Error bounds on the occupation of 10σ in iodine monochloride

Iodine monochloride, ICl, has a bond of 2.35 Å, with z pointing from I to Cl. Ĥ is the Coulomb Hamiltonian of 10 electrons (32 more are frozen) in 8 orbitals: 9σ² 4π⁴ 5π⁴ of Hartree–Fock (RHF) in def2-TZVP (whose core potential replaces a further 28 electrons, not counted in the labels), and the span of their 3 most occupied MP2 natural virtuals. Its rounded integrals define a finite-basis problem, not the continuum one. Energies are in mEh, with totals counted from E(RHF) = −756.165 Eh. The Fock levels are 9σ −527, 4π −507, 5π −389, 10σ 73 and 6π 464. Percentages are uncertified weights of vectors in excitations i → a of the RHF determinant (only the largest are listed).

ψ is the lowest of 326 ¹A₁ states (in C₂v), and A is the occupation of 10σ, the number of electrons in that orbital. Operators are projected on these states. Enclose ⟨A⟩ in ψ from the means E, a and standard deviations σ, Δ of Ĥ, A in trial states φ: the normalized Møller–Plesset wavefunctions through a given order. A sharp floor under the second level may be used. Bounds are rounded outwards. Widths are taken from the printed bounds; other table entries, intermediate steps and diagnostics use unrounded values.

As an exception, ratios quoted in the text come from the printed numbers. Bounds on sin θ are rounded up, and the worst-case cos θ down.

The one-electron matrix of A has the rounded eigenvalues 0 (×7), 1. Filling the unrounded ones from either end with 5 pairs gives A₋ = 0 ≤ A ≤ A₊ = 2. The determinant is an eigenstate of A, with Δ = 0, and its σ² = 238² is 28% 9σ 5π → 10σ 6π, 22% 4π² → 6π² and 20% 9σ² → 10σ². The second ¹A₁ level (63% 5π² → 10σ²), rounded down, is β = 309. A verified Cholesky factorization of Ĥ − β plus a rank-one term proves that only ψ lies below it (this step needs the whole matrix, and is not timed below).

Write ψ = φ cos θ + χ sin θ, with χ ⊥ φ. Any admixture of levels above β adds to the spread of φ's energy, so (Temple, Eckart) tan θ ≤ σ/(β − E), which for order 1 is 67.86/(309 + 42.1): at worst, sin θ = 0.1898 and cos θ = 0.9818. If B ⪰ 0 has mean b in φ, Cauchy–Schwarz gives ⟨B⟩ ≥ ⟨ψ|B|φ⟩²/b ≥ (b cos θ − Δ sin θ)²/b for a positive bracket (Weinhold). Here a = 0.027 and Δ = 0.2086. For B = A the bracket is 0.027×0.9818 − 0.2086×0.1898 = −0.013, which adds nothing to A₋. For B = 2 − A the bracket is 1.973×0.9818 − 0.2086×0.1898 = 1.897, so ⟨A⟩ ≤ 2 − 1.897²/1.973 ≈ 0.18.

The same steps for each trial state, with the milliseconds taken to find it, give:
φ | dimension | ms | E | σ | a | Δ | sin θ ≤ | lower | upper
RHF | 1 | <0.1 | 0.0 | 238 | 0.000 | 0 | 0.611 | A₋ | 0.75
order 1 | 43 | <0.1 | −42.1 | 67.9 | 0.027 | 0.209 | 0.190 | A₋ | 0.18
order 2 | 249 | 0.1 | −45.1 | 20.1 | 0.040 | 0.260 | 0.0568 | 0.016 | 0.076
order 3 | 326 | 0.2 | −45.3 | 7.40 | 0.045 | 0.276 | 0.0209 | 0.034 | 0.058
order 4 | 326 | 0.2 | −45.4 | 2.78 | 0.0463 | 0.281 | 0.00785 | 0.0420 | 0.0509
order 6 | 326 | 0.3 | −45.4 | 0.502 | 0.0470 | 0.283 | 0.00142 | 0.0461 | 0.0478
order 8 | 326 | 0.4 | −45.4 | 0.143 | 0.04706 | 0.283 | 0.000404 | 0.04682 | 0.04729

The width at order 8 is 1.0% of 0.0471, the distance from RHF's 0 to the uncertified true 0.0471.

Diagonalization (uncertified) gives E₀ = −45.36 and ⟨A⟩ = 0.047087, and locates the slack. For some of the trial states, the table compares the bound on sin θ that an exact E₀ would allow with the true value, and then shows what the error χ is made of and how much it changes ⟨A⟩:
φ | E − E₀ | Eckart's √((E − E₀)/(β − E₀)) | true sin θ | χ | cosine of χ and (A − a)φ | linear term, sin 2θ ⟨χ, Aφ⟩ | ⟨A⟩ − a
order 1 | 3.3 | 0.097 | 0.056 | 61% doubles | 0.69 | 0.016 | 0.020
order 2 | 0.31 | 0.030 | 0.018 | 64% doubles | 0.68 | 0.0064 | 0.0069
order 3 | 0.042 | 0.011 | 0.0072 | 63% doubles | 0.53 | 0.0021 | 0.0022
order 4 | 0.0070 | 0.0045 | 0.0033 | 75% doubles | 0.40 | 0.00073 | 0.00075
order 6 | 0.00040 | 0.0011 | 0.00096 | 92% doubles | 0.23 | 0.00013 | 0.00013

At order 2, the bound on sin θ is 3.2 times the truth: it allows for an error only 354 above E₀, while the root-mean-square excitation is 1100.

With order 8's sin θ ≤ 0.000404, other observables are bounded too:
observable | range | RHF | a | Δ | lower | upper
number of promoted electrons, the total occupation of the orbitals that RHF leaves empty | [0, 6] | 0 | 0.07833 | 0.393 | 0.07801 | 0.07865
kinetic energy, ½Σp² over the 10 active electrons (in Eh) | [12.1, 23.4] | 17.072 | 17.0543 | 1.63 | 17.0529 | 17.0557

Varying I–Cl, with new orbitals, order 8 gives:
I–Cl | β − E | σ | sin θ ≤ | range | a | Δ | lower | upper
2.00 Å | 504 | 0.0580 | 0.000116 | [0, 2] | 0.025770 | 0.199 | 0.025724 | 0.025816
2.35 Å | 354 | 0.143 | 0.000404 | [0, 2] | 0.04706 | 0.283 | 0.04682 | 0.04729
2.70 Å | 204 | 0.348 | 0.00171 | [0, 2] | 0.0995 | 0.424 | 0.0980 | 0.1010
3.20 Å | 81 | 0.983 | 0.0122 | [0, 2] | 0.282 | 0.688 | 0.265 | 0.300

So ⟨A⟩ rises at each step from 2.00 Å to 3.20 Å.